Cutting a C₁₂H₁₂ non-Kekulé diradical with one heptagon into fragments: lower bounds in the extended Hubbard model

The molecule is C₁₂H₁₂, with the SMILES [CH2]C(=C)C1=CC=CC(=C)C=C1[CH2]. Its 12 carbons, numbered in that order, have one π orbital each, and the 12 bonds are 1–2–3, 4–5–6–7–8–9, 10–11–12, 2–4, 4–11 and 8–10. The Hamiltonian is H = −t Σ hᵢⱼ + U Σ nᵢ↑nᵢ↓ + V Σ (nᵢ − 1)(nⱼ − 1), where hᵢⱼ = Σσ (c†ᵢσ cⱼσ + h.c.) hops along a bond. Here t = 1, U = 4 and V = 1.5 on the bonds, so energies are in units of t.

We bound E₀, the lowest energy of this finite lattice model with 12 π electrons, using interacting pieces of at most seven atoms.

Bounds are rounded outwards (lower ones down, upper ones up). Gaps and percentages come from the printed numbers.

From above, the best determinant found, which breaks spin symmetry with |n↑ − n↓| up to 0.81, gives −7.216 and a Lanczos vector of spin 1 over 853,776 determinants gives E₀ ≤ −8.286, with a hopping energy of −12.3. For a lower bound, put xᵢ = nᵢ − 1 and qᵢ = xᵢ²/2. Since Σxᵢ = 0, the on-site terms equal 4Σqᵢ, and any multiple μΣxᵢ can be subtracted. If H is cut into pieces, E₀ is at least the sum of their lowest eigenvalues, each taken over all electron numbers N and spins S (Anderson's bound).

Start with the heptagons with linking pieces. A linking piece is a bond that those rings miss, with its neighbours if that makes at most six. Each term is shared equally among those of the four pieces that contain it. Here μ = 0.

piece | how many | N, S | energy ≥
−(h₁₂ + h₂₃ + h₂₄) − (1/2)h₄₅ − (1/3)h₄,₁₁ + 4(q₁ + q₂ + q₃) + (4/3)(q₄ + q₁₁) + 2q₅ + (3/2)(x₁x₂ + x₂x₃ + x₂x₄) + (3/4)x₄x₅ + (1/2)x₄x₁₁ | 1 | 6, 0 | −2.870
−(1/2)(h₄₅ + h₇₈ + h₈,₁₀ + h₁₀,₁₁) − (1/3)h₄,₁₁ − (h₅₆ + h₆₇) + (4/3)(q₄ + q₁₀ + q₁₁) + 2(q₅ + q₇ + q₈) + 4q₆ + (3/4)(x₄x₅ + x₇x₈ + x₈x₁₀ + x₁₀x₁₁) + (1/2)x₄x₁₁ + (3/2)(x₅x₆ + x₆x₇) | 1 | 7, 1/2 | −3.813
−(1/3)h₄,₁₁ − (1/2)h₁₀,₁₁ − h₁₁,₁₂ + (4/3)(q₄ + q₁₀ + q₁₁) + 4q₁₂ + (1/2)x₄x₁₁ + (3/4)x₁₀x₁₁ + (3/2)x₁₁x₁₂ | 1 | 4, 1 | −1.728
−(1/2)(h₇₈ + h₈,₁₀) − h₈₉ + 2(q₇ + q₈) + 4q₉ + (4/3)q₁₀ + (3/4)(x₇x₈ + x₈x₁₀) + (3/2)x₈x₉ | 1 | 4, 1 | −1.676

So E₀ ≥ −2.870 − 3.813 − 1.728 − 1.676 = −10.087. The pieces' ground states disagree: ⟨h₁₀,₁₁⟩ is 0.73 in {4, 10, 11, 12} but 1.54 in {4, 5, 6, 7, 8, 10, 11} (the symmetry-averaged trial state has 0.95), and ⟨q₄⟩ is 0.018 in {4, 10, 11, 12} but 0.195 in {1, 2, 3, 4, 5, 11} (the trial state has 0.164). Moving a little of a term to the piece where it contributes the higher energy raises the sum.

The next table tunes the shares, then adds a free-electron piece that spans the whole graph (its minimum is −Σ|one-electron levels|), and then lets overlapping pieces trade terms Sᵢ·Sⱼ, xᵢxⱼ and longer hops that cancel in the sum. Each entry has its own tuned μ. A piece that lies inside a larger one is dropped.

pieces | how many | atoms in each | equal | tuned | free piece | trades | gap/hopping energy | seconds
bonds | 12 | 2 | −21.38 | −21.19 | −13.25 | −13.25 | 40% | 1.6
stars (an atom and its neighbours) | 8 | 3–4 | −11.37 | −9.59 | −9.59 | −9.52 | 10% | 2.9
connected triples | 16 | 3 | −13.23 | −11.81 | −11.07 | −10.98 | 22% | 4.1
heptagons with linking pieces | 4 | 4–7 | −10.09 | −8.95 | −8.95 | −8.88 | 4.8% | 68
connected sets of four | 22 | 4 | −13.50 | −9.51 | −9.51 | −9.18 | 7.3% | 16
bonds with all their neighbours | 8 | 4–6 | −11.43 | −9.28 | −9.28 | −8.87 | 4.7% | 20

For the bonds with all their neighbours, the three steps remove 68%, 0% and 13% of the equal shares' gap.

Here is a whole certificate on the heptagons with linking pieces, with the shares from the column “tuned” rounded. Here μ = 0.11. A piece's slack is its mean in the trial state less its bound.

piece | copies | N, S | energy ≥ | slack
−(h₁₂ + h₂₃ + h₂₄) − 0.4h₄₅ − 0.21h₄,₁₁ + 4(q₁ + q₂ + q₃) + 2.88q₄ + 0.08q₅ + 0.12q₁₁ − 0.11(x₁ + x₂ + x₃) + 0.04x₄ + 0.01x₅ + 1.5(x₁x₂ + x₂x₃ + x₂x₄) + 0.38x₄x₅ + 0.56x₄x₁₁ | 1 | 7, 1/2 | −2.575 | 0.143
−0.6h₄₅ − 0.33(h₄,₁₁ + h₁₀,₁₁) − (h₅₆ + h₆₇) − 0.52h₇₈ − 0.36h₈,₁₀ + q₄ + 3.92q₅ + 4q₆ + 3.87q₇ + 0.32q₈ + 3.47q₁₀ + 0.22q₁₁ − 0.15x₄ − 0.12x₅ − 0.11(x₆ + x₇ + x₁₀) − 0.08(x₈ + x₁₁) + 1.12x₄x₅ + 0.08x₄x₁₁ + 1.5(x₅x₆ + x₆x₇) + 0.67x₇x₈ + 0.78x₈x₁₀ + 0.84x₁₀x₁₁ | 1 | 6, 0 | −3.082 | 0.300
−0.46h₄,₁₁ − 0.67h₁₀,₁₁ − h₁₁,₁₂ + 0.12q₄ + 0.29q₁₀ + 3.66q₁₁ + 4q₁₂ − 0.03x₁₁ − 0.11x₁₂ + 0.86x₄x₁₁ + 0.66x₁₀x₁₁ + 1.5x₁₁x₁₂ | 1 | 5, 1/2 | −1.653 | 0.114
−0.48h₇₈ − h₈₉ − 0.64h₈,₁₀ + 0.13q₇ + 3.68q₈ + 4q₉ + 0.24q₁₀ − 0.03x₈ − 0.11x₉ + 0.83x₇x₈ + 1.5x₈x₉ + 0.72x₈x₁₀ | 1 | 5, 1/2 | −1.643 | 0.109

So E₀ ≥ −2.575 − 3.082 − 1.653 − 1.643 = −8.953. The slacks add up to 0.666, which is this certificate's gap up to rounding, and 45% of that lies in the piece on {4, 5, 6, 7, 8, 10, 11}. The best entry in the table of all the cuts gives −8.87 ≤ E₀ ≤ −8.286.